The scattering length of the tail 1/r⁴ + 4/r⁵ outside a hard core in the s wave, bounded by its Born series

In the continuum in three dimensions, H = −∇² + g v(r) (ħ = 1, mass ½), with v(r) = 1/r⁴ + 4/r⁵ outside a hard core at r = 1, where the wavefunction vanishes. At zero energy and ℓ = 0 the radial function R approaches 1 − a/r. How tightly do N Born terms confine a at g = 10 and g = −2.5, and what changes with v divided by r²?

Bounds are rounded outwards (lower ones down, upper ones up), as is the limit on the eigenvalues x, but coefficients in formulas go to the nearest. Percentages, except shares of μ, come from the printed numbers.

Expand r R = Σ(−g)ⁿfₙ from the free solution f₀ = r − 1. Later orders are bounded and solve −fₙ₊₁″ = v fₙ with fₙ₊₁(1) = 0. Then a = 1 + m₀g − m₁g² + m₂g³ − …, with mₙ = fₙ₊₁(∞).

v f₀ = 1/r³ + 3/r⁴ − 4/r⁵
f₁ = 2/3 − 1/(2r) − 1/(2r²) + 1/(3r³)
m₀ = 2/3 ≈ 0.6666667
v f₁ = 2/(3r⁴) + 13/(6r⁵) − 5/(2r⁶) − 5/(3r⁷) + 4/(3r⁸)
f₂ = 1/7 − 1/(9r²) − 13/(72r³) + 1/(8r⁴) + 1/(18r⁵) − 2/(63r⁶)
m₁ = 1/7 ≈ 0.1428571
v f₂ = 1/(7r⁴) + 4/(7r⁵) − 1/(9r⁶) − 5/(8r⁷) − 43/(72r⁸) + 5/(9r⁹) + 4/(21r¹⁰) − 8/(63r¹¹)
f₃ = 17/405 − 1/(42r²) − 1/(21r³) + 1/(180r⁴) + 1/(48r⁵) + 43/(3024r⁶) − 5/(504r⁷) − 1/(378r⁸) + 4/(2835r⁹)
m₂ = 17/405 ≈ 0.04197531
v f₃ = 17/(405r⁴) + 68/(405r⁵) − 1/(42r⁶) − 1/(7r⁷) − 233/(1260r⁸) + 31/(720r⁹) + 295/(3024r¹⁰) + 71/(1512r¹¹) − 8/(189r¹²) − 26/(2835r¹³) + 16/(2835r¹⁴)
f₄ = 36494/2837835 − 17/(2430r²) − 17/(1215r³) + 1/(840r⁴) + 1/(210r⁵) + 233/(52920r⁶) − 31/(40320r⁷) − 295/(217728r⁸) − 71/(136080r⁹) + 4/(10395r¹⁰) + 13/(187110r¹¹) − 4/(110565r¹²)
m₃ = 36494/2837835 ≈ 0.01285980
m₄ = 101468/25540515, m₅ ≈ 0.001229633, m₆ ≈ 0.0003807511

These are moments of a positive measure μ on the eigenvalues x of the Birman–Schwinger kernel K = √v (−∇²)⁻¹ √v, and a − 1 = ∫ g dμ/(1 + gx). Here Tr K = 1/2 = 0.5 and Tr K² = 13/126 ≈ 0.10317, which exceeds each x², so 0 < x < 1/3.1. For g > −3.1, Jensen's inequality for dμ shows that 1 + (2g/3)/(1 + 3g/14) is below a for repulsion and above it for attraction. For x dμ it gives a ≤ 1 + 2g/3 − (g²/7)/(1 + 119g/405). For (1 − 3.1x)dμ, whose mean is (m₁ − 3.1m₂)/(m₀ − 3.1m₁) = 361/6345, it gives a ≥ 1 + (99405g/365813)/(1 + 361g/6345) + 0.394929g/(1 + 10g/31). With m₀m₂ − m₁² = 451/59535, m₀m₃ − m₁m₂ = 21937/8513505 and m₁m₃ − m₂² = 604909/8045262225, the two-point Gauss rule sharpens the first formula to 1 + (2g/3 + 0.0839065g²)/(1 + 21937g/64493 + 0.00992535g²). Decimals are shown rounded, while these formulas, the Born sums and the bounds use unrounded ones. The tables use such rules for N moments, fixing nodes at the ends of the range as needed (Radau, Lobatto), and gaps are relative to a − 1 as found by direct integration.

At g = 10 the series diverges, its radius being below m₀/m₁ ≈ 4.667:
N | Born sum | lower | upper | gap
1 | 7.667 | 2.57 | 7.67 | 180%
2 | −6.619 | 3.12 | 4.29 | 41%
3 | 35.36 | 3.66 | 4.04 | 13%
4 | −93.24 | 3.791 | 3.921 | 4.6%
5 | 304.0 | 3.805 | 3.8348 | 1.1%
6 | −925.6 | 3.82856 | 3.8331 | 0.16%
7 | 2882 | 3.82875 | 3.829261 | 0.018%
Direct integration (uncertified) gives 3.829202, so the upper bound has 71% of the slack at N = 4.

At g = −2.5 the sector has no bound state, since 2.5 < 3.1:
N | Born sum | lower | upper | gap
1 | −0.6667 | −7.62 | −0.66 | 128%
2 | −1.560 | −5.28 | −2.58 | 50%
3 | −2.215 | −4.90 | −4.03 | 16%
4 | −2.718 | −4.72 | −4.396 | 6.0%
5 | −3.106 | −4.524 | −4.4329 | 1.7%
6 | −3.406 | −4.4431 | −4.435064 | 0.15%
7 | −3.638 | −4.43550 | −4.4351516 | 0.0064%
Direct integration (uncertified) gives −4.4351543, so the four-term sum misses by 32% and the Gauss rule by 0.72%.

With v divided by r²:
v f₀ = 1/r⁵ + 3/r⁶ − 4/r⁷
f₁ = 1/10 − 1/(12r³) − 3/(20r⁴) + 2/(15r⁵)
m₀ = 1/10 = 0.1
v f₁ = 1/(10r⁶) + 2/(5r⁷) − 1/(12r⁹) − 29/(60r¹⁰) − 7/(15r¹¹) + 8/(15r¹²)
f₂ = 4073/415800 − 1/(200r⁴) − 1/(75r⁵) + 1/(672r⁷) + 29/(4320r⁸) + 7/(1350r⁹) − 4/(825r¹⁰)
m₁ = 4073/415800 ≈ 0.009795575
v f₂ = 4073/(415800r⁶) + 4073/(103950r⁷) − 1/(200r¹⁰) − 1/(30r¹¹) − 4/(75r¹²) + 1/(672r¹³) + 383/(30240r¹⁴) + 173/(5400r¹⁵) + 118/(7425r¹⁶) − 16/(825r¹⁷)
f₃ = 8761/7722000 − 4073/(8316000r⁴) − 4073/(3118500r⁵) + 1/(14400r⁸) + 1/(2700r⁹) + 2/(4125r¹⁰) − 1/(88704r¹¹) − 383/(4717440r¹²) − 173/(982800r¹³) − 59/(779625r¹⁴) + 1/(12375r¹⁵)
m₂ = 8761/7722000 ≈ 0.001134551
m₃ ≈ 0.0001346333
Now Tr K = 11/60 ≈ 0.18333 and Tr K² = 449/29700 ≈ 0.015118, so 0 < x < 1/8.1. For g > −8.1, 1 + 0.0270905g/(1 + 0.0293241g) + 0.0729095g/(1 + 10g/81) ≤ a ≤ 1 + g/10 − (4073g²/415800)/(1 + 61327g/529490). At g = 10 that is 1.5357 ≤ a ≤ 1.5462, around the integrated 1.54053, a gap of 1.9% instead of 13%. The Gauss rule 1 + (g/10 + 0.00363026g²)/(1 + 0.134258g + 0.00180587g²) gives a ≥ 1.54020. Numerically, the largest x is 1/8.378 instead of 1/3.229, and its share of μ 79% instead of 65%.